A particle in a wavy disc with the harmonics 1, 4 and 6

A hard wall follows (ρ cos t, ρ sin t), with ρ = 1 + 0.3 cos t − 0.05 cos 4t + 0.05 cos 6t. Bound the lowest eigenvalue λ of the continuum −∇² inside.

Bounds, including those on the sums u and v, are rounded outwards (lower ones down, upper ones up). Percentages come from the printed bounds.

The area is 1.0475π, so Faber–Krahn gives λ ≥ 5.520. In polar coordinates, these two sums solve −∇²ψ = k²ψ exactly, for k = 2.31 and 2.43:

u = J₀(2.31r) + 0.7 J₁(2.31r) cos θ + 0.02 J₂(2.31r) cos 2θ + 0.25 J₃(2.31r) cos 3θ − 1.5 J₄(2.31r) cos 4θ + 2.4 J₅(2.31r) cos 5θ + 4.6 J₆(2.31r) cos 6θ
v = J₀(2.43r) + 0.85 J₁(2.43r) cos θ + 0.08 J₂(2.43r) cos 2θ + 0.34 J₃(2.43r) cos 3θ − 1.9 J₄(2.43r) cos 4θ + 3.5 J₅(2.43r) cos 5θ + 1.2 J₆(2.43r) cos 6θ

Along the part of the wall that symmetry doesn't repeat, with each term rounded to four decimals and left out if that gives zero:

t | r | u on the wall | v on the wall
0° | 1.300 | −0.2611 + 0.2366 + 0.0097 + 0.0774 − 0.1987 + 0.1037 + 0.0527 = 0.0203 | −0.3091 + 0.2361 + 0.0388 + 0.1144 − 0.2924 + 0.1867 + 0.0180 = −0.0075
15° | 1.265 | −0.2324 + 0.2486 + 0.0084 + 0.0522 − 0.0913 + 0.0239 = 0.0094 | −0.2839 + 0.2555 + 0.0337 + 0.0774 − 0.1349 + 0.0431 = −0.0091
30° | 1.235 | −0.2060 + 0.2377 + 0.0048 + 0.0848 − 0.0722 − 0.0400 = 0.0091 | −0.2602 + 0.2494 + 0.0194 + 0.1255 − 0.1305 − 0.0137 = −0.0101
45° | 1.262 | −0.2301 + 0.1831 − 0.0520 + 0.1815 − 0.0647 = 0.0178 | −0.2819 + 0.1885 − 0.0771 + 0.2680 − 0.1168 = −0.0193
60° | 1.225 | −0.1971 + 0.1399 − 0.0048 − 0.0696 + 0.0827 + 0.0403 + 0.0383 = 0.0297 | −0.2521 + 0.1478 − 0.0194 − 0.1037 + 0.1225 + 0.0729 + 0.0131 = −0.0189
75° | 1.053 | −0.0138 + 0.0930 − 0.0076 − 0.0360 − 0.0504 + 0.0399 = 0.0251 | −0.0768 + 0.1061 − 0.0314 − 0.0547 − 0.0756 + 0.0730 = −0.0594
90° | 0.900 | 0.1786 − 0.0074 − 0.0586 − 0.0069 = 0.1057 | 0.1176 − 0.0314 − 0.0887 − 0.0024 = −0.0049
105° | 0.897 | 0.1821 − 0.1034 − 0.0064 + 0.0249 − 0.0290 − 0.0193 = 0.0489 | 0.1212 − 0.1229 − 0.0271 + 0.0382 − 0.0439 − 0.0355 = −0.0700
120° | 0.925 | 0.1458 − 0.1975 − 0.0038 + 0.0379 + 0.0323 − 0.0115 + 0.0081 = 0.0113 | 0.0840 − 0.2332 − 0.0162 + 0.0580 + 0.0488 − 0.0211 + 0.0028 = −0.0769
135° | 0.838 | 0.2612 − 0.2871 + 0.0210 + 0.0453 + 0.0103 = 0.0507 | 0.2032 − 0.3451 + 0.0324 + 0.0689 + 0.0189 = −0.0217
150° | 0.715 | 0.4256 − 0.3483 + 0.0027 + 0.0127 + 0.0059 − 0.0018 = 0.0968 | 0.3760 − 0.4267 + 0.0116 + 0.0194 + 0.0110 − 0.0006 = −0.0093
165° | 0.685 | 0.4652 − 0.3841 + 0.0044 − 0.0125 − 0.0108 − 0.0014 = 0.0608 | 0.4181 − 0.4725 + 0.0189 − 0.0194 − 0.0165 − 0.0027 = −0.0741
180° | 0.700 | 0.4457 − 0.4001 + 0.0052 − 0.0186 − 0.0234 − 0.0062 + 0.0016 = 0.0042 | 0.3974 − 0.4911 + 0.0226 − 0.0290 − 0.0358 − 0.0115 + 0.0006 = −0.1468

A fine grid with a bound on the second derivative proves u ≥ 0.0041 and v ≤ −0.0046 on the whole wall. As v(0) = 1, a nodal domain of v lies inside, so λ ≤ 2.43² = 5.9049. If u were negative somewhere inside, that nodal domain would have the level 2.31², and so by Faber–Krahn an area of at least 1.083π. The area 1.0475π is too small. So u is positive, and by Barta λ ≥ 2.31² = 5.3361, which falls short of the first bound. Linear programs for the coefficients, which must leave a margin for the gaps in the grid, give:

highest order | lower | upper | gap/upper | time
0 | 3.4 | 12.4 | 73% | 0.1 s
1 | 4.82 | 7.15 | 33% | 0.3 s
2 | 4.90 | 6.25 | 22% | 0.3 s
4 | 5.02 | 6.20 | 19% | 0.4 s
7 | 5.46 | 5.85 | 6.7% | 0.6 s
11 | 5.56 | 5.75 | 3.3% | 1.1 s
17 | 5.621 | 5.694 | 1.3% | 1.7 s

The best lower bound, 5.621, beats Faber–Krahn by 1.8%.